Finite-size gap criteria for a qutrit chain with a matrix-product ground state

On an infinite chain with the states |0⟩, |1⟩, |2⟩, Ω has amplitudes ⋯A(s₁)A(s₂)⋯, where
A(0) = [[2,2], [1,2]]
A(1) = [[1,1], [2,1]]
A(2) = [[2,1], [1,1]]
In H = Σhᵢ, each h projects 2 adjacent sites on the kernel of their density matrix in Ω. Bound the bulk gap Δ.

All bounds are rounded outwards (lower ones down, upper ones up). The percentage width comes from the printed bounds.

The entries of A(s₁)A(s₂) give the 2-site states that occur in Ω:
(1,1): 6|00⟩ + 6|01⟩ + 6|02⟩ + 3|10⟩ + 3|11⟩ + 3|12⟩ + 5|20⟩ + 4|21⟩ + 5|22⟩
(1,2): 8|00⟩ + 4|01⟩ + 4|02⟩ + 4|10⟩ + 2|11⟩ + 2|12⟩ + 6|20⟩ + 3|21⟩ + 3|22⟩
(2,1): 4|00⟩ + 5|01⟩ + 4|02⟩ + 5|10⟩ + 4|11⟩ + 5|12⟩ + 3|20⟩ + 3|21⟩ + 3|22⟩
(2,2): 6|00⟩ + 3|01⟩ + 3|02⟩ + 6|10⟩ + 3|11⟩ + 3|12⟩ + 4|20⟩ + 2|21⟩ + 2|22⟩
They span 4 of 9 dimensions. Products of length 2 span all 2×2 matrices and 3 sites have exactly 4 zero-energy states. So on any longer stretch those differ only by their end indices, and Ω is the infinite chain's only one. The range of h is the orthogonal complement, spanned by these vectors:
|01⟩ − |02⟩ + |11⟩ − |12⟩
|10⟩ − 2|11⟩ − |20⟩ + 2|21⟩
2|00⟩ + |01⟩ − |10⟩ + |11⟩ − 2|20⟩ − 2|21⟩
|00⟩ − 2|01⟩ − |10⟩ + 2|11⟩ − |20⟩ + 2|21⟩
|00⟩ − 2|02⟩ − |11⟩ + |12⟩ − |20⟩ − |21⟩ + 3|22⟩

H² is H plus anticommutators, and only those of overlapping terms can be negative. Projectors obey {h₁,h₂} ≥ −c(h₁ + h₂), where c² is the largest eigenvalue x < 1 of h₁h₂. Its distinct blocks with such an x above 0:
On the 27 states connected to |000⟩ h₁ and h₂ have ranks 15 and 15; x = 0.443
So c ≤ 0.666: H² ≥ (1 − 2c)H has coefficient −0.332 and fails.

Finite-size criteria. Let εₘ be the least nonzero level of m consecutive terms. Here ε₅ ≥ 0.3744, so for weights wⱼ the translates of (Σwⱼhⱼ)² sum to at least ε₅(Σwⱼ)²H/5, by Cauchy–Schwarz. That sum counts the products of terms n apart with weight qₙ = Σwⱼwⱼ₊ₙ. Compared with q₁H², it lacks only products of commuting terms, which are ≥ 0, and h² = h bounds its excess.
Knabe's flat weights: w = (1, 1, 1, 1, 1), q = (5, 4, 3, 2, 1), so 4H² + H ≥ (5²/5)·0.3744H, and Δ ≥ 0.218.
Gosset and Mozgunov's j(m + 1 − j): w = (5, 8, 9, 8, 5), q = (259, 224, 154, 80, 25), so 224H² + 35H ≥ (35²/5)·0.3744H, and Δ ≥ 0.253.

The transfer map E(X) = ΣA(s)XA(s)ᵀ is [[9,7,7,6], [6,7,5,6], [6,5,7,6], [6,5,5,6]] on X₁₁,X₁₂,X₂₁,X₂₂. From (x − 2)(x³ − 27x² + 54x − 36) = 0 its top eigenvalue is λ = 24.89, with left eigenvector L = [[1,0.8843], [0.8843,0.8795]] and right R = [[1,0.8140], [0.8140,0.7486]]. The next in modulus is 2, so the correlation length is 0.397.

One site has density matrix [[0.48446,0.34961,0.35521], [0.34961,0.25415,0.25705], [0.35521,0.25705,0.26139]]. A single mode Σₓe^(ikx)(Oₓ − ⟨O⟩)Ω is orthogonal to Ω, so Δ is at most its energy f/S, where f and S are the Fourier sums over all x of ⟨O₀†HOₓ⟩ and of the connected Cₓ = ⟨O₀†Oₓ⟩. Cₓ and S come from unrounded values:
O | ⟨O⟩ | C₀, C₁, C₂ | f | k | S | Δ ≤
|0⟩⟨0| | 0.484 | 0.250, −0.00641, −0.000381 | 0.207 − 0.0308 cos k | 0 | 0.236 | 0.747
|0⟩⟨1| | 0.350 | 0.132, 0.00813, 0.000666 | 0.1063 − 0.004789 cos k | 0 | 0.1496 | 0.679
|0⟩⟨2| | 0.355 | 0.135, −0.00111, −0.000137 | 0.11123 − 0.020048 cos k | 0 | 0.13269 | 0.688
|1⟩⟨0| | 0.350 | 0.362, 0.00813, 0.000666 | 0.2556 − 0.005463 cos k | 0 | 0.3799 | 0.659
|1⟩⟨1| | 0.254 | 0.190, −0.00593, −0.000342 | 0.1292 − 0.01832 cos k | 0 | 0.1770 | 0.627
|1⟩⟨2| | 0.257 | 0.195, −0.00177, −0.0000822 | 0.136 − 0.0154 cos k | 0 | 0.192 | 0.629
|2⟩⟨0| | 0.355 | 0.358, −0.00111, −0.000137 | 0.4876 − 0.03228 cos k | 0 | 0.3558 | 1.28
|2⟩⟨1| | 0.257 | 0.188, −0.00177, −0.0000822 | 0.2539 − 0.02193 cos k | 0 | 0.1844 | 1.26
|2⟩⟨2| | 0.261 | 0.193, 0.00313, 0.000178 | 0.263 − 0.00945 cos k | 0 | 0.200 | 1.27
Optimizing a plane wave of one tensor B that replaces the A's on 1, 2, 3, 4, 5 sites (8, 24, 72, 216, 648 parameters, 2 s) gives Δ ≤ 0.399, 0.37903, 0.378577, 0.378570, 0.378570 at k = 0.

The lower bounds from each length follow. A semidefinite program also finds a γ for which H² − γH splits into positive m-term pieces and positive distant products, so Δ ≥ γ.
m | largest matrix | εₘ ≥ | Knabe | Gosset–Mozgunov | unknowns in the program | γ | seconds
2 | 27 | 0.3341 | none | none | 15 | 0.228 | 0.02
3 | 81 | 0.3690 | 0.0535 | 0.0958 | 276 | 0.3766 | 0.1
4 | 243 | 0.3734 | 0.164 | 0.206 | 3003 | 0.378544 | 9
5 | 729 | 0.3744 | 0.218 | 0.253 | – | not run | 0.4

So 0.378544 ≤ Δ ≤ 0.378570, a width of 0.0069% of the upper bound.

Multiplying A(1) by t and rebuilding h gives these brackets, from γ on 3 terms and B on 4 sites:
t | correlation length | Δ
1/3 | 0.531 | 0.282 to 0.316
1/2 | 0.504 | 0.308 to 0.329
1 | 0.397 | 0.376 to 0.379
2 | 0.317 | 0.350 to 0.351
3 | 0.438 | 0.172 to 0.176
So t = 1 has a larger gap than t = 2, despite its longer correlation length.